Energy bounds for the spin-½ Ising–XX chain with nickel-mean bonds

An infinite chain has spins Sₙ of length ½ (ħ = 1). A bond of type A adds SᶻₙSᶻₙ₊₁ to H, and one of type B adds 0.5 (SˣₙSˣₙ₊₁ + SʸₙSʸₙ₊₁). The letters are those of the infinite word that A → ABBB, B → A generates. Bound the ground-state energy per site, e.

Bounds are rounded outwards (lower ones down, upper ones up). Gaps come from the printed bounds.

The word begins ABBBAAAABBBABBBABBBABBBA. The letter counts transform by [[1, 1], [3, 0]], with leading eigenvalue (1 + √13)/2, so A and B have frequencies (−1 + √13)/6 and (7 − √13)/6. Counting longer words in the substituted ones gives theirs likewise. Share each term equally among the windows of three spins that hold it. H is the sum of the windows' operators, so e is at least the mean of their lowest levels.

bonds | frequency | operator | lowest level
AA | (−5 + 2√13)/9 | 0.5 Sᶻ₁Sᶻ₂ + 0.5 Sᶻ₂Sᶻ₃ | −0.25
AB | (7 − √13)/18 | 0.5 Sᶻ₁Sᶻ₂ + 0.25 (Sˣ₂Sˣ₃ + Sʸ₂Sʸ₃) | −√2/8 ≈ −0.1768
BA | (7 − √13)/18 | 0.25 (Sˣ₁Sˣ₂ + Sʸ₁Sʸ₂) + 0.5 Sᶻ₂Sᶻ₃ | −√2/8 ≈ −0.1768
BB | (7 − √13)/9 | 0.25 (Sˣ₁Sˣ₂ + Sʸ₁Sʸ₂) + 0.25 (Sˣ₂Sˣ₃ + Sʸ₂Sʸ₃) | −√2/8 ≈ −0.1768

So e ≥ −0.1948.

On four spins equal shares give −0.1972. Shares may depend on the word, if they still add up along the chain. These optimized and rounded ones do better:

bonds | frequency | operator | lowest level
AAA | (−10 + 4√13)/27 | Sᶻ₂Sᶻ₃ | −0.25
AAB | (−5 + 2√13)/27 | 0.6 Sᶻ₂Sᶻ₃ + 0.1 (Sˣ₃Sˣ₄ + Sʸ₃Sʸ₄) | −√10/20 ≈ −0.1581
ABB | (7 − √13)/18 | 0.4 Sᶻ₁Sᶻ₂ + 0.3 (Sˣ₂Sˣ₃ + Sʸ₂Sʸ₃) + 0.1 (Sˣ₃Sˣ₄ + Sʸ₃Sʸ₄) | −0.2
BAA | (−5 + 2√13)/27 | 0.1 (Sˣ₁Sˣ₂ + Sʸ₁Sʸ₂) + 0.6 Sᶻ₂Sᶻ₃ | −√10/20 ≈ −0.1581
BAB | (31 − 7√13)/54 | 0.1 (Sˣ₁Sˣ₂ + Sʸ₁Sʸ₂) + 0.2 Sᶻ₂Sᶻ₃ + 0.1 (Sˣ₃Sˣ₄ + Sʸ₃Sʸ₄) | −√5/20 ≈ −0.1118
BBA | (7 − √13)/18 | 0.1 (Sˣ₁Sˣ₂ + Sʸ₁Sʸ₂) + 0.3 (Sˣ₂Sˣ₃ + Sʸ₂Sʸ₃) + 0.4 Sᶻ₃Sᶻ₄ | −0.2
BBB | (7 − √13)/18 | 0.1 (Sˣ₁Sˣ₂ + Sʸ₁Sʸ₂) + 0.3 (Sˣ₂Sˣ₃ + Sʸ₂Sʸ₃) + 0.1 (Sˣ₃Sˣ₄ + Sʸ₃Sʸ₄) | −√13/20 ≈ −0.1803

So e ≥ −0.1883.

On five spins equal shares give −0.1881. These optimized and rounded ones do better:

bonds | frequency | operator | lowest level
AAAA | (−5 + 2√13)/27 | 0.5 Sᶻ₂Sᶻ₃ + 0.5 Sᶻ₃Sᶻ₄ | −0.25
AAAB | (−5 + 2√13)/27 | 0.38 Sᶻ₂Sᶻ₃ | −0.095
AABB | (−5 + 2√13)/27 | 0.12 Sᶻ₁Sᶻ₂ + 0.92 Sᶻ₂Sᶻ₃ + 0.42 (Sˣ₃Sˣ₄ + Sʸ₃Sʸ₄) + 0.18 (Sˣ₄Sˣ₅ + Sʸ₄Sʸ₅) | −0.3944
ABBB | (7 − √13)/18 | 0.08 Sᶻ₁Sᶻ₂ + 0.06 (Sˣ₂Sˣ₃ + Sʸ₂Sʸ₃) + 0.06 (Sˣ₃Sˣ₄ + Sʸ₃Sʸ₄) + 0.02 (Sˣ₄Sˣ₅ + Sʸ₄Sʸ₅) | −0.0595
BAAA | (−5 + 2√13)/27 | 0.38 Sᶻ₃Sᶻ₄ | −0.095
BABB | (31 − 7√13)/54 | 0.06 (Sˣ₁Sˣ₂ + Sʸ₁Sʸ₂) + 0.42 Sᶻ₂Sᶻ₃ + 0.36 (Sˣ₃Sˣ₄ + Sʸ₃Sʸ₄) + 0.18 (Sˣ₄Sˣ₅ + Sʸ₄Sʸ₅) | −0.2643
BBAA | (−5 + 2√13)/27 | 0.18 (Sˣ₁Sˣ₂ + Sʸ₁Sʸ₂) + 0.42 (Sˣ₂Sˣ₃ + Sʸ₂Sʸ₃) + 0.92 Sᶻ₃Sᶻ₄ + 0.12 Sᶻ₄Sᶻ₅ | −0.3944
BBAB | (31 − 7√13)/54 | 0.18 (Sˣ₁Sˣ₂ + Sʸ₁Sʸ₂) + 0.36 (Sˣ₂Sˣ₃ + Sʸ₂Sʸ₃) + 0.42 Sᶻ₃Sᶻ₄ + 0.06 (Sˣ₄Sˣ₅ + Sʸ₄Sʸ₅) | −0.2643
BBBA | (7 − √13)/18 | 0.02 (Sˣ₁Sˣ₂ + Sʸ₁Sʸ₂) + 0.08 (Sˣ₂Sˣ₃ + Sʸ₂Sʸ₃) + 0.06 (Sˣ₃Sˣ₄ + Sʸ₃Sʸ₄) + 0.08 Sᶻ₄Sᶻ₅ | −0.0678

So e ≥ −0.1811.

From above, cut the chain into blocks in symmetrized ground states, so that cut bonds average to zero. For example, open blocks have ground energies −0.250 for A, −0.250 for B, −0.750 for AAA, −0.604 for AAB, −0.543 for ABB, −0.559 for BAB and −0.559 for BBB. Optimized cuts give e ≤ −0.124 for blocks of up to 2 spins, −0.153 for 4, −0.162 for 6, −0.167 for 8, −0.168 for 10, −0.1704 for 12 and −0.1715 for 14. With up to six, the main blocks are AAAA (19% of the spins), BAAAA (13%) and BBBAB (13%). After 8 substitutions A and B become blocks of 1159 and 508 spins that tile the chain with the frequencies of A and B. On them, matrix-product states of bond dimension 16 have energies of at most −204.92 and −89.18, so the mean energy over the mean length gives e ≤ −0.1763.

In the optimized lower bounds below, each window may pass to the next any operator on their common spins, which can beat the shares printed above. A gap is the distance to −0.1763, as a fraction of |e| ≈ 0.1763.

spins | words | equal shares | gap | optimized | gap | time
3 | 4 | −0.1948 | 10% | −0.1948 | 10% | 0.1 s
4 | 7 | −0.1972 | 12% | −0.1853 | 5.1% | 0.3 s
5 | 9 | −0.1881 | 6.7% | −0.1797 | 1.9% | 0.6 s
6 | 10 | −0.188 | 6.6% | −0.1788 | 1.4% | 1 s

Hence −0.1788 ≤ e ≤ −0.1763. The lower bound comes from the optimized windows of six spins in this table, by a separate certificate that is not printed.